Consistent marginals for the XX ladder

Each cell n ∈ ℤ has two spins ½, with Pauli matrices (Xₙ, Yₙ, Zₙ) and (X′ₙ, Y′ₙ, Z′ₙ), and

H = Σₙ [XₙXₙ₊₁ + YₙYₙ₊₁ + X′ₙX′ₙ₊₁ + Y′ₙY′ₙ₊₁ + 2 (XₙX′ₙ + YₙY′ₙ)].

Bound the ground-state energy per cell, e, by requiring a cluster's density matrix to look translation invariant.

Gaps and percentages come from the printed, rounded numbers, unless stated otherwise.

On the consecutive sites 1, 1′, 2, 2′, 3 (written 1…3), sharing each term equally among its copies gives

K = (1/2) (X₁X₂ + X₂X₃ + Y₁Y₂ + Y₂Y₃) + X′₁X′₂ + Y′₁Y′₂ + X₁X′₁ + X₂X′₂ + Y₁Y′₁ + Y₂Y′₂,

whose translates add up to H. The sectors of K begin at −5.2643 for even parity of the number of steps down from all spins up and −5.2643 for odd. So e ≥ −5.265 (bounds are verified and rounded outwards). Averaged over translations, the true state has the same reduced density matrix (marginal) on sites 1, 1′, 2 and on 2, 2′, 3, and minimizing ⟨K⟩ under that condition raises the bound to −5.151. To see what matters, each row below requires one more operator to have the same mean on all its copies in the cluster. Each was picked for its gain and simplicity, from up to 13 tried at that step.

operator | copies' means in the previous optimal density matrix | e ≥ | part of the full gain so far | lost if only this row is dropped (from unrounded values)
ZₙZ′ₙ | −0.59, −0.50 | −5.249 | 14% | 43%
X′ₙXₙ₊₁ | 0.47, 0.36 | −5.235 | 26% | 27%
Y′ₙYₙ₊₁ | 0.48, 0.37 | −5.222 | 38% | 27%
Z′ₙZₙ₊₁ | 0.05, −0.05 | −5.203 | 54% | 53%
ZₙZₙ₊₁ | −0.17, −0.32 | −5.163 | 89% | 15%
XₙXₙ₊₁ | −0.542, −0.529 | −5.163 | 89% | 2%
YₙYₙ₊₁ | −0.537, −0.519 | −5.160 | 92% | 2%

The multipliers of these conditions add terms that cancel between translates. Rounded, they give the certificate

K′ = 0.3 X₁X₂ + 0.7 X₂X₃ + 0.3 Y₁Y₂ + 0.7 Y₂Y₃ + X′₁X′₂ + Y′₁Y′₂ + X₁X′₁ + X₂X′₂ + Y₁Y′₁ + Y₂Y′₂ − 0.5 Z₁Z′₁ + 0.5 Z₂Z′₂ + X′₁X₂ − X′₂X₃ + Y′₁Y₂ − Y′₂Y₃ + 1.2 Z′₁Z₂ − 1.2 Z′₂Z₃ + 0.7 Z₁Z₂ − 0.7 Z₂Z₃.

The sectors of K′ begin at −5.1622 for even parity and −5.1622 for odd. So e ≥ −5.163. The last row's −5.160 uses the multipliers before rounding, and the full −5.151 uses all the conditions, in separate certificates.

Matrix-product states of bond dimension χ give e ≤ −4.734 (χ = 2), −4.914 (χ = 4), −4.923 (χ = 8) and −4.925 (χ = 16 to 32). The best product state found has −4.000, so the correlation energy is about 0.925. The table's three lower bounds impose no condition, equal means for the terms of H, and equal marginals. The gap from the third to −4.925 is given relative to the correlation energy.

best cluster tried of each length | states | no condition | terms of H | marginals | gap | time
1…2′ | 16 | −5.657 | −5.657 | −5.657 | 79% | 0.3 s
1…3 | 32 | −5.265 | −5.229 | −5.151 | 24% | 0.02 s
1…3′ | 64 | −5.277 | −5.149 | −5.142 | 23% | 0.03 s
1…4 | 128 | −5.112 | −5.047 | −5.029 | 11% | 0.1 s
1…4′ | 256 | −5.166 | −5.031 | −5.029 | 11% | 0.6 s

Hence −5.029 ≤ e ≤ −4.925. The lower bound comes from the marginals on sites 1…4, by a separate certificate that is not printed. On sites 1…4′, operators outside H close 2% of the gap left at −5.031.

uncertified mean (a selection) | optimum on 5 spins | on 8 | trial state
XₙXₙ₊₁ | −0.523 | −0.477 | −0.424
YₙYₙ₊₁ | −0.523 | −0.477 | −0.424
X′ₙX′ₙ₊₁ | −0.539 | −0.477 | −0.424
Y′ₙY′ₙ₊₁ | −0.539 | −0.477 | −0.424
XₙX′ₙ | −0.757 | −0.780 | −0.807
YₙY′ₙ | −0.757 | −0.780 | −0.807
ZₙZ′ₙ | −0.542 | −0.576 | −0.629
X′ₙXₙ₊₁ | 0.466 | 0.437 | 0.390

The optimum has entropy 1.06 bits on sites 1…3 but 1.43 on 1, 1′, 2, a drop that no translation-invariant state can have. On 1…4′ the drop is 0.99 bits.

With coefficient g on O = YₙY′ₙ, equal marginals within sites 1…4 and freshly optimized trial states with χ ≤ 16 give:

g | e ≥ | e ≤ | product state | gap | ⟨O⟩ at the optimum | in the trial state
0.5 | −4.240 | −4.210 | −4.000 | 14% | −0.206 | −0.160
1 | −4.400 | −4.333 | −4.000 | 20% | −0.434 | −0.337
2 | −5.029 | −4.925 | −4.000 | 11% | −0.780 | −0.807
3 | −5.883 | −5.798 | −5.000 | 11% | −0.904 | −0.916
4 | −6.812 | −6.736 | −6.000 | 10% | −0.948 | −0.953